21 free fermions in a floor plan of seven rectangles

· · A B
C D E ·
F G · ·

The lettered columns are 3, 2, 3 and 2 wide, and the rows, from the top, 3, 1 and 1 high. Spinless fermions fill the lowest 21 levels λₙ of the continuum −∇² in their union, which has hard walls. Bound each level and the total energy. Which particle numbers close a shell?

Bounds, including those on the gaps between levels, are rounded outwards (lower ones down, upper ones up). Gaps and percentages come from the printed bounds.

With area 28, the Li–Yau bound on the sum is 2π×21²/28 ≥ 98.96. Cutting the region into rectangles, and freeing each side that isn't entirely wall, lowers every level. A rectangle's levels are π² times the sum of (half-waves/length)² along x and y:

piece | size | hard on | levels/π²
AB | 5×3 | left, right, top | (1/5)² + (1/6)² = 61/900; (2/5)² + (1/6)² = 169/900; (1/5)² + (1/2)² = 29/100; (3/5)² + (1/6)² = 349/900; (2/5)² + (1/2)² = 41/100; (3/5)² + (1/2)² = 61/100; (4/5)² + (1/6)² = 601/900; (1/5)² + (5/6)² = 661/900; (2/5)² + (5/6)² = 769/900; (4/5)² + (1/2)² = 89/100; 1 + (1/6)² = 37/36; (3/5)² + (5/6)² = 949/900; too high: 1 + (1/2)² = 5/4
CDFG | 5×2 | left, bottom, top | (1/10)² + (1/2)² = 13/50; (3/10)² + (1/2)² = 17/50; (1/2)² + (1/2)² = 1/2; (7/10)² + (1/2)² = 37/50; (1/10)² + 1 = 101/100; (9/10)² + (1/2)² = 53/50; too high: (3/10)² + 1 = 109/100
E | 3×1 | right, bottom | (1/6)² + (1/2)² = 5/18; (1/2)² + (1/2)² = 1/2; (5/6)² + (1/2)² = 17/18; too high: (7/6)² + (1/2)² = 29/18

Hard partitions raise every level:

piece | size | levels/π²
AE | 3×4 | (1/3)² + (1/4)² = 25/144; (1/3)² + (1/2)² = 13/36; (2/3)² + (1/4)² = 73/144; (1/3)² + (3/4)² = 97/144; (2/3)² + (1/2)² = 25/36; (2/3)² + (3/4)² = 145/144; 1 + (1/4)² = 17/16; (1/3)² + 1 = 10/9; 1 + (1/2)² = 5/4; too high: (2/3)² + 1 = 13/9
B | 2×3 | (1/2)² + (1/3)² = 13/36; (1/2)² + (2/3)² = 25/36; 1 + (1/3)² = 10/9; (1/2)² + 1 = 5/4; too high: 1 + (2/3)² = 13/9
CDFG | 5×2 | (1/5)² + (1/2)² = 29/100; (2/5)² + (1/2)² = 41/100; (3/5)² + (1/2)² = 61/100; (4/5)² + (1/2)² = 89/100; (1/5)² + 1 = 26/25; (2/5)² + 1 = 29/25; 1 + (1/2)² = 5/4; (3/5)² + 1 = 34/25; too high: (4/5)² + 1 = 41/25

Crouzeix–Raviart levels μₙ on triangles of diameter at most h give 1/λₙ ≤ 1/μₙ + (0.1893h)² (Liu). This proves λ₂₄ ≥ 14.2, which lets the Lehmann–Goerisch method turn 23 piecewise polynomial Ritz functions into lower bounds. Level by level, there are four lower bounds and two upper ones:

n | ≥ cut | ≥ enclosing 10×5 box | ≥ Liu | ≥ Lehmann | ≤ Ritz | ≤ partitioned
1 | 0.66 | 0.49 | 1.22 | 1.22424 | 1.22425 | 1.72
2 | 1.85 | 0.78 | 2.37 | 2.38582 | 2.38583 | 2.87
3 | 2.56 | 1.28 | 2.83 | 2.84698 | 2.84699 | 3.57
4 | 2.74 | 1.67 | 3.37 | 3.38751 | 3.38753 | 3.57
5 | 2.86 | 1.97 | 3.95 | 3.97862 | 3.97863 | 4.05
6 | 3.35 | 1.97 | 4.30 | 4.33067 | 4.33069 | 5.01
7 | 3.82 | 2.46 | 5.12 | 5.15942 | 5.15944 | 6.03
8 | 4.04 | 2.86 | 5.79 | 5.83628 | 5.83630 | 6.65
9 | 4.93 | 3.15 | 6.35 | 6.40083 | 6.40085 | 6.86
10 | 4.93 | 3.65 | 6.56 | 6.61134 | 6.61135 | 6.86
11 | 6.02 | 3.94 | 7.34 | 7.40803 | 7.40805 | 8.79
12 | 6.59 | 3.94 | 8.15 | 8.25121 | 8.25127 | 9.94
13 | 7.24 | 4.04 | 8.77 | 8.85119 | 8.85122 | 10.27
14 | 7.30 | 4.44 | 9.83 | 9.96087 | 9.96096 | 10.49
15 | 8.43 | 5.13 | 10.11 | 10.22611 | 10.22617 | 10.97
16 | 8.78 | 5.13 | 10.48 | 10.60897 | 10.60904 | 10.97
17 | 9.32 | 5.23 | 10.69 | 10.81101 | 10.81110 | 11.45
18 | 9.96 | 6.02 | 10.88 | 11.01545 | 11.01554 | 12.34
19 | 10.14 | 6.41 | 11.32 | 11.44797 | 11.44804 | 12.34
20 | 10.40 | 6.41 | 11.61 | 11.75295 | 11.75315 | 12.34
21 | 10.46 | 6.71 | 12.26 | 12.42475 | 12.42507 | 13.43

Below, bracketing sums the cut and partitioned columns, and the finer Liu row and the last row sum theirs. The other rows are separate runs. Rows with a polynomial degree use Lehmann–Goerisch and Ritz, on meshes that are plain or graded towards the re-entrant corners. Liu's totals are compared with the last upper bound.

method | size | total ≥ | total ≤ | gap/upper | time
bracketing | 3 and 3 pieces | 126 | 171 | 26% | –
Liu, h = 0.56 | 696 edges | 135.1 | – | 13% | 0.1 s
Liu, h = 0.14 | 11568 edges | 153.3 | – | 1.0% | 3.1 s
degree 2 | 209 functions | no bound, as Ritz value 23 is 14.60 | 160.7 | – | 20 ms
degree 3 | 496 functions | 153.4 | 155.4 | 1.3% | 80 ms
degree 3, graded | 838 functions | 154.24 | 155.12 | 0.57% | 0.1 s
degree 5, graded | 3376 functions | 154.9202 | 154.9215 | 0.00084% | 0.4 s

With λ₂₂ ≥ 13.25813, the lower bounds' mean spacing is 0.573. The widest proved gaps follow one particle (at least 1.16, or 2.0 spacings), 13 particles (at least 1.10, or 1.9 spacings) and eleven particles (at least 0.843, or 1.5 spacings). Even the narrowest, after 16 particles, is at least 0.20, so all 21 levels are simple.